Testing whether energies add for a cosh-type well on the line

(a) A particle on the line has H = −d²/dx² + V with V = (1/2) cosh⁴x − 60 sech²x (ħ²/2m = 1). E₀ is its lowest energy. The ground state has no node, so work among even states. Put y = sech²x ∈ (0, 1], so that y′ = −2y tanh x, tanh²x = 1 − y and V = 1/(2y²) − 60y. Let e₁ and e₂ be the corresponding energies with V replaced by V₁ = 1/(2y²) and by V₂ = −60y. Prove or refute the claim E₀ ≥ e₁ + e₂.
(b) As in (a), with V = 9 cosh⁴x − 60 sech²x (which becomes 9/y² − 60y), V₁ = −60y and V₂ = 9/y².

Bounds are rounded outwards (lower ones down, upper ones up). Percentages and bounds on e₁ + e₂ come from the rounded numbers as printed.

(a) Adding the two Hamiltonians counts the kinetic energy twice, so the claim is not automatic. For real W(x), integrating ‖ψ′ + Wψ‖² by parts gives H = A†A + U, with A = d/dx + W and U = V + W′ − W². As A†A ≥ 0, H ≥ inf U, and a number lies under U if the difference can be written with no negative term.

For V₁. With W = (a/y + b) tanh x, U = (1/2 − a²)/y² + (a² − 2ab + 2a)/y + 2ab − b² − a + (b² + b)y, and inf U is largest near a = 0.707 and b = 0.775. For W = (2/(3y) + 5/6) tanh x,
  W′ = 4/(3y) − 2/3 + 5y/6 and W² = 4/(9y²) + 2/(3y) − 5/12 − 25y/36
  U = 1/(18y²) + 2/(3y) − 1/4 + 55y/36
  y²(U − 37/20) = 1/18 + 2y/3 − 21y²/10 + 55y³/36 = (55/36)y(y − 189/275)² + (1/18 − 907y/16500) ≥ 0
so e₁ ≥ 37/20 = 1.85.

For V₂. With W = a tanh x, U = −a² + (a² + a − 60)y, and inf U is largest near a = 7.26. For W = (29/4) tanh x,
  W′ = 29y/4 and W² = 841/16 − 841y/16
  U = −841/16 − 3y/16
  U + 211/4 = 3/16 − 3y/16 = (3/16)(1 − y) ≥ 0
so e₂ ≥ −211/4 = −52.75.

For V. The state ψ = (sech x)^a has ⟨yⁿ⁺¹⟩/⟨yⁿ⟩ = 2(a + n)/(2a + 2n + 1), and kinetic energy a²/(2a + 1). So ⟨H⟩ = a²/(2a + 1) + (2a − 1)(2a − 3)/(8(a − 1)(a − 2)) − 120a/(2a + 1), which has a minimum near a = 7.39, and a = 7 gives E₀ ≤ 49/15 + 143/240 − 56 = −4171/80 < −52.13.

So E₀ ≤ −52.13 < −50.90 ≤ e₁ + e₂, and the claim is false. Numerically (uncertified) e₁ ≈ 2.008, e₂ ≈ −52.738 and E₀ ≈ −52.148, so the sum is off by 19% of the zero-point energy (7.35).

(b) For V₁. With W = a tanh x, U = −a² + (a² + a − 60)y, and inf U is largest near a = 7.26. For W = (29/4) tanh x,
  W′ = 29y/4 and W² = 841/16 − 841y/16
  U = −841/16 − 3y/16
  U + 211/4 = 3/16 − 3y/16 = (3/16)(1 − y) ≥ 0
so e₁ ≥ −211/4 = −52.75.

For V₂. With W = a tanh x, U = 9/y² − a² + (a² + a)y, and inf U is largest near a = 4.50. For W = 4 tanh x,
  W′ = 4y and W² = 16 − 16y
  U = 9/y² − 16 + 20y
  y²(U − 77/6) = 9 − 173y²/6 + 20y³ = (y − 19/20)²(55/6 + 20y) + (349/480 − 19y/30) ≥ 0
so e₂ ≥ 77/6 > 12.83.

For V. The state ψ = (sech x)^a has ⟨yⁿ⁺¹⟩/⟨yⁿ⟩ = 2(a + n)/(2a + 2n + 1), and kinetic energy a²/(2a + 1). So ⟨H⟩ = a²/(2a + 1) + 9(2a − 1)(2a − 3)/(4(a − 1)(a − 2)) − 120a/(2a + 1), which has a minimum near a = 9.06, and a = 9 gives E₀ ≤ 81/19 + 2295/224 − 1080/19 < −42.33.

So E₀ ≤ −42.33 < −39.92 ≤ e₁ + e₂, and the claim is false. Numerically (uncertified) e₁ ≈ −52.738, e₂ ≈ 13.827 and E₀ ≈ −42.341, so the sum is off by 40% of the zero-point energy (8.66).